Bottom of the lowest band, from local energies, in a simple cubic lattice with space group Pn3̄m

A particle in the infinite continuum has H = −∇² + V, where

V = −0.1 C₁ + 0.4 C₂ − 0.05 C₃
C₁ = cos(x + y) − cos(x − y) + cyclic
C₂ = cos x cos y cos z
C₃ = cos(2x + 2y) + cos(2x − 2y) + cyclic

Lengths are in units of a/2π and energies of (2πħ/a)²/2m, for a cube of side a. Reciprocal vectors G = (h, j, l) have integer entries, and |G|² = h² + j² + l². Bound the least energy E₀, which is measured from V's mean. “+ cyclic” adds the two images, under x → y → z → x, of all the terms before it in its sum.

Bounds and percentage ranges are rounded outwards (lower limits down, upper ones up). Percentages come from the printed numbers.

Term by term V ≥ −(0.1×6 + 0.4×1 + 0.05×6) = −1.3, and subdividing the cell proves V ≥ v = −0.701. To improve on E₀ ≥ −0.701, write H = (∇ + ∇S)†·(∇ + ∇S) + ε, with S real and periodic. Here ε = V + ∇²S − |∇S|² is the local energy of exp(−S). The first term is nonnegative and annihilates exp(−S), so min ε ≤ E₀ ≤ max ε (Barta).

Build S from C₁, C₂ and C₃. Each symmetrized wave C below has −∇²C = tC, so its coefficient in ∇Cᵢ·∇Cⱼ is that in CᵢCⱼ times (tᵢ + tⱼ − t)/2.

wave | t | size at most
C₁ | 2 | 6
C₂ | 3 | 1
C₃ | 8 | 6
C₄ = cos 2x + cos 2y + cos 2z | 4 | 3
C₅ = cos 2x sin y sin z + cyclic | 6 | 3
C₆ = sin 2x sin 2y cos z + cyclic | 9 | 3
C₇ = sin 3x sin y + sin 3x sin z + cyclic | 10 | 6
C₈ = cos 3x cos y cos z + cyclic | 11 | 3
C₉ = cos 2x cos 2y cos 2z | 12 | 1
C₁₀ = sin 3x cos 2y sin z + sin 3x sin y cos 2z + cyclic | 14 | 6
C₁₁ = cos 4x + cos 4y + cos 4z | 16 | 3
C₁₂ = cos(3x + 3y) − cos(3x − 3y) + cyclic | 18 | 6
C₁₃ = cos 3x cos 3y cos z + cyclic | 19 | 3
C₁₄ = cos 4x cos 2y cos 2z + cyclic | 24 | 3
C₁₅ = cos(4x + 4y) + cos(4x − 4y) + cyclic | 32 | 6

C₁² = 3 − 2 C₁ − 2 C₄ − 4 C₅ + (1/2) C₃, so |∇C₁|² = 6 − 2 C₁ + 4 C₅ − C₃
C₁C₂ = −(1/2) C₆, so ∇C₁·∇C₂ = C₆
C₁C₃ = (1/2) C₁ + 4 C₅ + C₇ − 2 C₁₀ + (1/2) C₁₂, so ∇C₁·∇C₃ = 2 C₁ + 8 C₅ + 4 C₁₀ − 2 C₁₂
C₂² = 1/8 + (1/8) C₄ + (1/16) C₃ + (1/8) C₉, so |∇C₂|² = 3/8 + (1/8) C₄ − (1/16) C₃ − (3/8) C₉
C₂C₃ = (3/2) C₂ + C₈ + (1/2) C₁₃, so ∇C₂·∇C₃ = 6 C₂ − 2 C₁₃
C₃² = 3 + 2 C₃ + 2 C₁₁ + 4 C₁₄ + (1/2) C₁₅, so |∇C₃|² = 24 + 8 C₃ − 16 C₁₄ − 4 C₁₅

For S = s₁C₁ + s₂C₂ + s₃C₃, ε has mean −6 s₁² − 0.375 s₂² − 24 s₃², and its terms include C₁ times −0.1 − 2 s₁ + 2 s₁² − 4 s₁s₃, C₂ times 0.4 − 3 s₂ − 12 s₂s₃ and C₃ times −0.05 − 8 s₃ + s₁² + 0.0625 s₂² − 8 s₃².

The coefficients −0.05, 2/15 and −0.00625 would make ∇²S cancel V. Tuned for a term-by-term estimate, S = −0.048 C₁ + 0.14 C₂ − 0.006 C₃ gives
ε = −0.022038 − 0.000544 C₁ − 0.00992 C₂ + 0.001241 C₃ − 0.00245 C₄ − 0.013824 C₅ + 0.01344 C₆ + 0.00735 C₉ − 0.002304 C₁₀ + 0.001152 C₁₂ − 0.00336 C₁₃ + 0.000576 C₁₄ + 0.000144 C₁₅.
The waves add up to at most 0.15053 in size, so E₀ ≥ −0.1726.

Tuned for the true minimum, S = −0.044 C₁ + 0.14 C₂ − 0.006 C₃ gives
ε = −0.01983 − 0.009184 C₁ − 0.00992 C₂ + 0.000873 C₃ − 0.00245 C₄ − 0.011968 C₅ + 0.01232 C₆ + 0.00735 C₉ − 0.002112 C₁₀ + 0.001056 C₁₂ − 0.00336 C₁₃ + 0.000576 C₁₄ + 0.000144 C₁₅.
Subdivision proves −0.0457 ≤ ε ≤ 0.061 everywhere.

Since min ε is concave in S, it can be maximized numerically, and then proved by subdivision. The listed waves join S in order of their terms' sizes in the last ε above. The shortfall is measured from the upper end of −0.021642 ≤ E₀ ≤ −0.021641, which Ritz's method and a Schur complement give in 702 fully symmetric functions (the ground state is positive, so it has that symmetry).

waves in S | rounded coefficients of C₁, C₂, C₃ | E₀ ≥ | relative shortfall | time
C₁, C₂ and C₃ | −0.043, 0.13, −0.007 | −0.0410 | 89% | 4.5 s
+ C₅, C₆ | −0.046, 0.14, −0.006 | −0.0318 | 47% | 2.7 s
+ C₄, C₁₀, C₁₃ | −0.046, 0.14, −0.006 | −0.0283 | 31% | 0.6 s
+ C₇, C₈, C₉, C₁₁, C₁₂, C₁₄, C₁₅ | −0.048, 0.14, −0.006 | −0.02250 | 4.0% | 0.97 s

The dual of the first row minimizes the energy over densities subject only to the uncertainty relation ⟨−∇²⟩ ≥ ⟨C₁⟩²/⟨6 − 2 C₁ + 4 C₅ − C₃⟩ and those for other mixtures of C₁, C₂ and C₃. These means are uncertified:

mean of | relaxed density | ground state
C₁ | 0.38 | 0.26
C₂ | −0.073 | −0.034
C₃ | 0.20 | 0.05
−∇² | 0.037 | 0.021

Second-order perturbation theory gives −0.1²×3/2 − 0.4²×(1/8)/3 − 0.05²×3/8 ≈ −0.0226042, which is provably too low, by 4.4% to 4.5% of |E₀|.